Weighted clusters for the spin-1/2 Heisenberg model on a partly bond-decorated star lattice, J = (0.5, 1)

Spins 1/2 sit on the infinite star lattice with an extra site on each bond of one kind. Its 2D cell has twelve sites (A1 to A6, B1 to B6), and A6(0,1) is A6 shifted by (0,1) cells. Each cell's 15 bonds form two symmetry classes:
class 1, J₁ = 0.5: A1–B1, A1–B2, A2–B3, A2–B6, A3–B2, A3–B4, A4–B1, A4–B4, A5–B3, A5–B5, A6–B5, A6–B6 (making hexagons)
class 2, J₂ = 1: A1–A2, A3–A6(0,1), A4–A5(−1,1) (original bonds, making dimers)
H = Σ J Sᵢ·Sⱼ counts each bond once, with ħ = 1. Bound the ground-state energy per site, e.

Bounds are rounded outwards (lower ones down, upper ones up), and a tiny safety margin can shift even round values. Unless stated otherwise, gaps and percentages come from the printed numbers.

Let c₁, c₂ be the means of ⟨S·S⟩ over each class. Then e = 0.5 c₁ + 0.25 c₂. Adding angular momenta shows 2c₁ + c₂ ≥ −5/4 on a three-arm star (A1, A2, B1, B2). Multiplying by 0.25 gives e ≥ −0.3125.

Any state bounds e from above. These repeat a unit along the given cell vectors, perhaps with commuting or disjoint gates on top, so that interval arithmetic can evaluate them on the infinite lattice.
optimized unit | repeated by | e ≤
twelve unentangled spins | (1,0) (0,1) | −0.1875 + 10⁻⁶
twelve spins with 15 commuting gates exp(−iθSᶻSᶻ), one a bond, in local axes | (1,0) (0,1) | −0.2756
one 12-site cluster | (1,0) (0,1) | −0.2754
one 12-site cluster joined by two 4-site gates | (1,0) (0,1) | −0.2864

For Anderson's cluster bound, spread one cell's total couplings, 6 for c₁ and 3 for c₂, over the matching terms in a cluster, to make an operator W. Averaged over its symmetry copies, ⟨W⟩ = 12e in the ground state, so e ≥ λ/12 for its lowest eigenvalue λ. The weights can be tuned, and other terms added with weights that cancel over equivalent places, since neither changes that average. These are six of 45 clusters tried with tuned weights, each the best trade-off of bound and simplicity in its size range, except V, picked as a weaker contrast:
I, A1 with its three neighbours: A1, A2, B1, B2
II, A1 with its three neighbours and four further sites: A1, A2, B1, B2, A3, A4, B3, B6
III, A1 with its three neighbours and seven further sites: A1, A2, B1, B2, A3, A4, B4, B3, B6, A6(0,1), A5(−1,1)
IV, A1 with its three neighbours and nine further sites: A1, A2, B1, B2, A3, A4, B4, B3, B6, A6(0,1), A5(−1,1), A5, A6
V, B1 with its two neighbours and ten further sites: B1, A1, A4, B2, B4, A3, A6(0,1), A2, A5(−1,1), B3, B3(−1,1), A5, A2(−1,1)
VI, a class-2 bond with its four neighbours and ten further sites: A1, A2, B1, B2, B3, B6, A3, A4, A5, A6, B4, B5, A3(0,−1), A6(0,1), A4(1,−1), A5(−1,1)

The table has certified lower bounds on e, with the number of free weights in brackets. The gap is from a row's best bound to the best trial state's energy, relative to that energy's magnitude, 0.2864.
cluster | sites | bonds by class | equal weights | tuned weights | added pair terms | added four-site terms | gap | seconds
I | 4 | 2+1 | −0.3126 | none free | none free | none free | 9.1% | <0.1
II | 8 | 6+1 | −0.3402 | −0.3037 (2) | −0.3022 (5) | −0.3021 (14) | 5.5% | 0.2
III | 11 | 8+3 | −0.3072 | −0.3000 (4) | −0.2985 (15) | −0.2984 (149) | 4.2% | 6
IV | 13 | 10+3 | −0.3215 | −0.2981 (5) | −0.2965 (22) | not run | 3.5% | 2
V | 13 | 10+3 | −0.3220 | −0.3002 (5) | −0.2974 (19) | not run | 3.8% | 2
VI | 16 | 12+5 | −0.3030 | −0.2976 (3) | −0.2962 (12) | not run | 3.4% | 24
On VI, tuned weights close 33% of the gap from −0.3030 and added pair terms 8.4%.

Number the sites of IV from 1 to 13. Each row's terms share its weight evenly.
for | terms | equal weight | mean in a ground state of that W | tuned weight
c₁ | 1–3, 1–4 | 1.2 | −0.341 | 2.3
c₁ | 2–8, 2–9 | 1.2 | −0.253 | 1.5
c₁ | 3–6, 4–5 | 1.2 | −0.276 | 1.1
c₁ | 5–7, 6–7 | 1.2 | −0.287 | 0.9
c₁ | 8–12, 9–13 | 1.2 | −0.663 | 0.2
c₂ | 1–2 | 1 | −0.479 | 2.1
c₂ | 5–10, 6–11 | 2 | −0.598 | 0.9
Equal weights let c₁ be −0.663 on 8–12 but −0.253 on the equivalent 2–8. Tuning gives these two terms the weights 0.10 and 0.75, and both means become −0.363 in a mixture of the tuned W's lowest states. For total Sᶻ = 1/2, 3/2, 5/2, 7/2, 9/2, W's lowest levels are −3.5771, −3.5771, −3.4087, −2.9807, −2.0955, and no other sector goes below the least of them. With these rounded weights, interval Cholesky factorization proves W ≥ −3.5772, so e ≥ −0.2981.

That optimum still tells apart operators that the lattice makes equivalent. Added terms equalize the sets (a), (b) and (c) in turn, each the best of up to four tried, using six of the 17 further free weights.
set | added terms | mean just before its turn | weight
(a) | S·S on 1–7 | −0.144 | 0.19
(a) | S·S on 3–5, 4–6 | −0.175 | −0.07
(a) | S·S on 8–13, 9–12 | −0.238 | −0.12
(b) | S·S on 2–10, 2–11 | 0.131 | −0.19
(b) | S·S on 10–11 | 0.182 | 0.19
(c) | S·S on 1–5, 1–6 | 0.148 | 0.19
(c) | S·S on 2–12, 2–13 | 0.146 | −0.1
(c) | S·S on 5–6 | 0.136 | −0.13
(c) | S·S on 12–13 | 0.216 | 0.04
The seven earlier weights are now 2.27, 1.83, 0.94, 0.67, 0.29, 2.3, 0.7. With this rounding, W ≥ −3.5602, so e ≥ −0.2967, a gain of 0.0014. With unrounded weights, the three steps bring 44%, 37% and 19% of the gain. The table's −0.2965 comes from a separate certificate, with all 22 free weights tuned to seven decimals.

The best lower bound is the table's entry for VI with added pair terms, whose certificate isn't printed. So −0.2962 ≤ e ≤ −0.2864, which is 0.0989 to 0.1087 below the unentangled state's −0.1875. Quantum Monte Carlo on 768 sites at temperature 1/40 gives an uncertified −0.2899 ± 0.0001, 64% of the way from the lower bound to the upper.
uncertified mean | optimum of cluster VI | best trial state | difference × coefficient in e
c₁ | −0.3586 | −0.3417 | 0.0085
c₂ | −0.4674 | −0.4626 | 0.0012
The last column adds up to 0.0097, which differs from cluster VI's gap of 0.0098 owing to rounding.

Retuning cluster IV, without added terms, at other values of J₁ gives these bounds, beside its uncertified means:
J₁ | e ≥ | c₁ | c₂
−0.1 | −0.1918 | 0.08 | −0.73
0.1 | −0.1927 | −0.11 | −0.73
0.3 | −0.2329 | −0.28 | −0.60
0.7 | −0.3751 | −0.40 | −0.37
0.9 | −0.4581 | −0.42 | −0.30
1.3 | −0.6330 | −0.45 | −0.21
Used as a trial state at another J₁, the original ground state has energy e + (c₁)(J₁ − 0.5), which can't be below that row's bound. Since e ≤ −0.2864, J₁ = 0.9 gives c₁ ≥ (−0.4581 + 0.2864)/0.4 ≥ −0.430 and J₁ = 0.3 gives c₁ ≤ (−0.2329 + 0.2864)/(−0.2) ≤ −0.267.